Sharing out the kinetic energy in HeH₈⁹⁺ as a centred tetrahedron with a larger concentric inverted tetrahedron

Nucleus 1 (charge 2) is at the origin; nuclei 2–5 (charge 1) are 1.2 from the origin along (1,1,1), (1,−1,−1), (−1,1,−1) and (−1,−1,1); nuclei 6–9 (charge 1) are 1.8 from the origin along (−1,−1,−1), (−1,1,1), (1,−1,1) and (1,1,−1). They are held fixed. An electron in ℝ³, at distances r₁, …, r₉ from them, has H = −½Δ − 2/r₁ − 1/r₂ − … − 1/r₉ in atomic units. How well do fragments of fewer than 9 nuclei bound its ground energy E from below?

Bounds are rounded outwards (lower ones down, upper ones up). Gaps, and the percentages of them closed, come from the printed bounds.

The point group Td makes the sites within {2–5} and {6–9} equivalent. The distances are
site | to 1 | to 2–5 | to 6–9
1 | – | 1.2 (×4) | 1.8 (×4)
2 | 1.2 | 1.96 (×3) | 1.8 (×3), 3
6 | 1.8 | 1.8 (×3), 3 | 2.94 (×3)

If H is an average of Hamiltonians with charges on fewer sites, E is at least the average of their ground energies, since H's ground state is a trial state for each of these fragments. If each fragment's weight is shared among its images under Td, it's enough to match the total charges 2 on {1}, 4 on {2–5} and 4 on {6–9}. Single atoms do best with charge 10 each and the weights 1/5, 2/5 and 2/5, which gives E ≥ −50. For more sites, a search with linear programs picks weights, and charges in steps of 0.5. Beyond pairs it skips some sets of sites, favouring the most spread out. Pairs are certified in spheroidal coordinates, larger fragments by Birman–Schwinger.

With nearest-neighbour pairs:
−½Δ − 5/r₁ − 5/r₂ (sites 1.2 apart) ≥ −16.97, weight 1/5
−½Δ − 5/r₁ − 5/r₆ (sites 1.8 apart) ≥ −15.31, weight 1/5
−½Δ − 5/r₂ − 5/r₇ (sites 1.8 apart) ≥ −15.31, weight 3/5
The charges add up: (1/5)(5) + (1/5)(5) = 2 on {1}; (1/5)(5) + (3/5)(5) = 4 on {2–5}; (1/5)(5) + (3/5)(5) = 4 on {6–9}. So E ≥ −(1/5)(16.97) − (1/5)(15.31) − (3/5)(15.31) ≥ −15.65.

With all pairs:
−½Δ − 5/r₁ − 5/r₆ (sites 1.8 apart) ≥ −15.31, weight 2/5
−½Δ − 5/r₂ − 5/r₃ (sites 1.96 apart) ≥ −15.07, weight 1/5
−½Δ − 5/r₂ − 5/r₆ (sites 3 apart) ≥ −14.17, weight 2/5
The charges add up: (2/5)(5) = 2 on {1}; (1/5)(10) + (2/5)(5) = 4 on {2–5}; (2/5)(5) + (2/5)(5) = 4 on {6–9}. So E ≥ −(2/5)(15.31) − (1/5)(15.07) − (2/5)(14.17) ≥ −14.81.

With triples:
−½Δ − 3/r₁ − 3/r₆ − 3/r₇ (sites 1.8, 1.8, 2.94 apart) ≥ −7.94, weight 1/3
−½Δ − 3.5/r₁ − 3.5/r₆ − 3.5/r₇ ≥ −10.11, weight 2/7
−½Δ − 3.5/r₂ − 3.5/r₃ − 3.5/r₄ (sites 1.96, 1.96, 1.96 apart) ≥ −9.93, weight 8/21
The charges add up: (1/3)(3) + (2/7)(3.5) = 2 on {1}; (8/21)(10.5) = 4 on {2–5}; (1/3)(6) + (2/7)(7) = 4 on {6–9}. So E ≥ −(1/3)(7.94) − (2/7)(10.11) − (8/21)(9.93) ≥ −9.32.

With quadruples:
−½Δ − 2.5/r₁ − 2.5/r₂ − 3/r₆ − 2/r₇ (sites 1.2, 1.8, 1.8, 3, 1.8, 2.94 apart) ≥ −8.27, weight 5/9
−½Δ − 2.5/r₁ − 2.5/r₂ − 3/r₆ − 2.5/r₇ ≥ −8.57, weight 1/9
−½Δ − 3/r₁ − 3/r₂ − 3/r₆ − 0.5/r₇ ≥ −9.24, weight 1/9
−½Δ − 3/r₂ − 3/r₃ − 3/r₄ − 1/r₆ (sites 1.96, 1.96, 3, 1.96, 1.8, 1.8 apart) ≥ −8.42, weight 2/9
The charges add up: (5/9)(2.5) + (1/9)(2.5) + (1/9)(3) = 2 on {1}; (5/9)(2.5) + (1/9)(2.5) + (1/9)(3) + (2/9)(9) = 4 on {2–5}; (5/9)(5) + (1/9)(5.5) + (1/9)(3.5) + (2/9)(1) = 4 on {6–9}. So E ≥ −(5/9)(8.27) − (1/9)(8.57) − (1/9)(9.24) − (2/9)(8.42) ≥ −8.45.

All 9 nuclei together, with 19 Sturmian shells each, give −7.5078 ≤ E ≤ −7.4997 in 3.0 s. Gaps are measured from −7.4997.
fragments | site sets tried | lower | gap/(−E) | previous gap closed | added time
atoms | 3 | −50 | 567% | – | –
nearest-neighbour pairs | 3 | −15.65 | 109% | 81% | 0.2 s
all pairs | 6 | −14.81 | 97% | 10% | 0.2 s
triples | 9 | −9.32 | 24% | 75% | 11 s
quadruples | 9 | −8.45 | 13% | 48% | 25 s

By weight, the chosen pairs are 2.31 apart, against 2.08 over all 36 pairs. Searching again without one pair and its equivalents takes −14.81 to −15.30 for {1,6}, −15.00 for {2,6} and −14.96 for {2,3}. The pair bound lets each fragment choose its own state, with these uncertified moments:
state | ⟨−½Δ⟩ | ⟨1/r⟩ at 1 | ⟨1/r⟩ at 2–5 | ⟨1/r⟩ at 6–9
{1,6}, charges 5, 5 | 12.3 | 2.76 | – | 2.76
{2,3}, charges 5, 5 | 12.4 | – | 2.75 | –
{2,6}, charges 5, 5 | 12.5 | – | 2.67 | 2.67
all 9 | 2.2 | 2.10 | 0.831 | 0.555
On average they pay 12.4 of kinetic energy for 27.2 of attraction, where the real state pays 2.2 for 9.7.

The nuclei repel by at least 24.21, so the −15.65 from nearest-neighbour pairs, unlike the atoms' bound, puts this geometry above −2, the energy of He⁺ and 8 distant bare nuclei.